Temple and Schur bounds for Fe₃ as a sulfide-bridged linear trimer

All 3 sites are Fe²⁺ (s = 2). H = Σ J Sᵢ·Sⱼ over 3 bonds (model values, cm⁻¹):
J = 100 on 1–3
J = 60 on 1–2
J = 50 on 2–3
Bound E(S), the lowest energy of total spin S, and find the ground state's spin.

Bounds are rounded outwards (lower ones down, upper ones up), and the terms of Schur's sum are rounded up. Errors and differences come from the printed numbers.

With S(…) summing spins, H is H₀ = 100 S₁·S₃ + 50 S(1,3)·S₂ plus V = 10 S₁·S₂. If S(1,3) has spin a, H₀ has Kambe's levels ε = 25 a(a+1) + 25 S(S+1) − 750. Also 10 S₁·S₂ ≥ −10×2×(2 + 1) = −60.

By Weyl, a sector's nth level is at least its nth ε − 60; ρ is this bound for n = 2. Its first Kambe state has ⟨H⟩ = η ≥ E, where each bond of V adds J × projection factors × the dot product of the groups it joins. V's squared elements w to other states follow from 6j symbols, and only nonzero ones are listed. Temple gives E ≥ η − Σw/(ρ − η) if η < ρ. The Schur complement gives E ≥ L if L < ρ and Σ w/(ε − 60 − L) ≤ η − L.

S = 1, 3 multiplets: a = 1 at ε = −650, 2 at −550, 3 at −400.
  η = −650 + 10×(1/2)×(−3) = −665, and ρ = −610.
  To a = 2 at −550: w = 10²×63/20 = 315
  Temple: E ≥ −665 − 315/55 ≥ −670.73.
  Schur: L = −670.23 works, as 315/60.23 ≤ 5.23 ≤ 5.23.

S = 0, 1 multiplet: a = 2 at ε = −600.
  η = −600 + 10×(1/2)×(−6) = −630, which is E.

S = 2, 5 multiplets: a = 0 at ε = −600, 1 at −550, 2 at −450, 3 at −300, …
  η = −600 + 0 = −600, and ρ = −610.
  To a = 1 at −550: w = 10²×12 = 1200
  Temple fails, as η ≥ ρ.
  Schur: L = −640.01 works, as 1200/30.01 ≤ 39.987 ≤ 40.01.

Diagonalization certifies −668.3982 ≤ E(1) ≤ −668.3981. Errors from that upper end, relative to η − E ≈ −665 + 668.3981 = 3.3981, with Schur and Ritz keeping the lowest Kambe states exactly:
  Weyl: ≥ −710 (1224%)
  Temple: ≥ −670.73 (69%)
  1 state: ≥ −670.23 (54%), ≤ −665 (100%)
  2 states: ≥ −668.4006 (0.074%), ≤ −668.373 (0.74%)
Second-order perturbation theory, −665 − 315/100 ≈ −668.15, is too high by 7.3% of η − E.

For other spins Weyl gives E(3) ≥ −460 from a = 1, E(4) ≥ −160 from a = 2, E(5) ≥ 240 from a = 3, and no less for the rest. So S = 1 is lowest, by between −640.01 + 668.3981 = 28.3881 and −630 + 668.3982 = 38.3982 cm⁻¹.